Squares of spin sums for a Heisenberg magnet on a graph of seven sites and nine bonds

Site i has spin sᵢ and spin vector Sᵢ (ħ = 1). Enclose the lowest eigenvalue E₀ of
  (a) H = S₁·S₂ + 3S₁·S₃ + 3S₂·S₃ + 3S₃·S₄ + 3S₃·S₅ + 3S₄·S₅ + 3S₅·S₆ + 3S₅·S₇ + S₆·S₇, with spin 5/2 on sites 1, 2, 3, 5, 6 and 7; 2 on site 4
  (b) H = 2S₁·S₂ − S₁·S₃ − S₂·S₃ + 2S₃·S₄ + S₃·S₅ − S₄·S₅ + 2S₅·S₆ − S₅·S₇ + S₆·S₇, with spin 1 on sites 1, 2, 6 and 7; 7/2 on sites 3, 4 and 5

Bounds are rounded outwards (lower ones down, upper ones up). Percentages come from the rounded numbers as printed, and those for product states are rounded up.

(a) Each Sᵢ² is a number, so any diagonal may be added to the matrix of couplings. The diagonal (2, 2, 9, 3, 9, 2, 2) makes it positive semidefinite:
  2H + 2S₁² + 2S₂² + 9S₃² + 3S₄² + 9S₅² + 2S₆² + 2S₇² = 3(S₃ + S₄ + S₅)² + (1/2)(2S₁ + S₂ + 3S₃)² + (3/2)(S₂ + S₃)² + (3/2)(2S₅ + S₆ + S₇)² + (1/2)(S₆ − S₇)².
So E₀ ≥ −[2·(35/4) + 2·(35/4) + 9·(35/4) + 3·6 + 9·(35/4) + 2·(35/4) + 2·(35/4)]/2 = −491/4 = −122.75. Not every square can vanish:
  (2S₅ + S₆ + S₇)² ≥ 5. With A = S₅ and B = S₆ + S₇ it equals 2(A + B)² + 2A² − B², which is least when A + B, A and B have the spins 3/2, 5/2 and 4.
  (S₆ − S₇)² ≥ 5. With A = S₆ and B = S₇ it equals −(A + B)² + 2A² + 2B², which is least when the spins are 5, 5/2 and 5/2.
This adds [(3/2)·5 + (1/2)·5]/2, and E₀ ≥ −471/4 = −117.75.

For an upper bound, take coherent spins in a plane, with sites 1 to 7 at 0°, 0°, 180°, 300°, 60°, 240°, 240°. Each bond gives its coupling times sᵢsⱼ times a cosine. Leaving out any zeros, ⟨H⟩ = 25/4 + (75/4)·(−1) + (75/4)·(−1) + 15·(−1/2) + (75/4)·(−1/2) + 15·(−1/2) + (75/4)·(−1) + (75/4)·(−1) + 25/4 = −695/8 = −86.875. For classical vectors of lengths sᵢ the same identity gives H ≥ −349/4, so no product state is more than 0.5% deeper.

To do better, take the state with
  S₁ + S₂ + S₄ (spin 7) and S₃ coupled to spin 9/2 up, with scalar product −20 and ⟨S₁ᶻ⟩ = ⟨S₂ᶻ⟩ = 180/77, ⟨S₃ᶻ⟩ = −45/22, ⟨S₄ᶻ⟩ = 144/77
  S₆ + S₇ (spin 5) and S₅ coupled to spin 5/2 down, with scalar product −15 and ⟨S₅ᶻ⟩ = 25/14, ⟨S₆ᶻ⟩ = ⟨S₇ᶻ⟩ = −15/7
In a group of sites at its largest spin p, Sᵢ acts as sᵢ/p times the group's spin, and an inner bond gives sᵢsⱼ. The moments follow from a rule: if spins p and q are coupled to total spin S with Sᶻ = S, the first has the mean z component [S(S+1) + p(p+1) − q(q+1)]/(2S + 2). A bond between separate factors of the state gives ⟨Sᵢᶻ⟩⟨Sⱼᶻ⟩. This gives ⟨H⟩ = 25/4 + 3·(−50/7) + 3·(−50/7) + 3·(−40/7) + 3·(−45/22)·(25/14) + 3·(144/77)·(25/14) + 3·(−15/2) + 3·(−15/2) + 25/4 ≤ −93.4392.

Hence −117.75 ≤ E₀ ≤ −93.4392, a gap of 26% of the trial energy's depth below the spectrum's mean (at 0).

(b) The diagonal (2, 2, 7/2, 3, 3, 7, 4) makes the couplings positive semidefinite:
  2H + 2S₁² + 2S₂² + (7/2)S₃² + 3S₄² + 3S₅² + 7S₆² + 4S₇² = (1/2)(2S₁ + 2S₂ − S₃)² + (1/3)(3S₃ + 2S₄ + S₅)² + (5/3)(S₄ − S₅)² + (S₅ + 2S₆ − S₇)² + 3(S₆ + S₇)².
So E₀ ≥ −[2·2 + 2·2 + (7/2)·(63/4) + 3·(63/4) + 3·(63/4) + 7·2 + 4·2]/2 = −1437/16 = −89.8125. Also
  (2S₁ + 2S₂ − S₃)² ≥ 39/4. With A = S₁ + S₂ and B = S₃ it equals −2(A + B)² + 6A² + 3B², which is least when the spins are 9/2, 1 and 7/2.
  (S₄ − S₅)² ≥ 7. With A = S₄ and B = S₅ it equals −(A + B)² + 2A² + 2B², which is least when the spins are 7, 7/2 and 7/2.
This adds [(1/2)·(39/4) + (5/3)·7]/2, and E₀ ≥ −1957/24 ≥ −81.5417.

For an upper bound, take coherent spins in a plane, with sites 1 to 7 at 0°, 300°, 330°, 150°, 150°, 330°, 150°. Then ⟨H⟩ = 2·(1/2) − (7/2)·(√3/2) − (7/2)·(√3/2) + (49/2)·(−1) + (49/4)·(−1) − 49/4 + 7·(−1) − 7/2 − 1 = −119/2 − 7√3/2 ≤ −65.5621. For classical vectors the same identity gives H ≥ −1051/16, so no product state is more than 0.2% deeper.

To do better, take the state with
  S₄ + S₅ + S₇ (spin 8) and S₁ + S₂ + S₃ + S₆ (spin 13/2) coupled to spin 3/2 up, with scalar product −117/2 and ⟨S₁ᶻ⟩ = ⟨S₂ᶻ⟩ = ⟨S₆ᶻ⟩ = −3/5, ⟨S₃ᶻ⟩ = −21/10, ⟨S₄ᶻ⟩ = ⟨S₅ᶻ⟩ = 189/80, ⟨S₇ᶻ⟩ = 27/40
This gives ⟨H⟩ = 2 − 7/2 − 7/2 + 2·(−441/32) − 441/32 − 49/4 + 2·(−63/16) − 7/2 − 9/8 = −2275/32 ≤ −71.0937.

Hence −81.5417 ≤ E₀ ≤ −71.0937, a gap of 15% of the trial energy's depth below the spectrum's mean (at 0).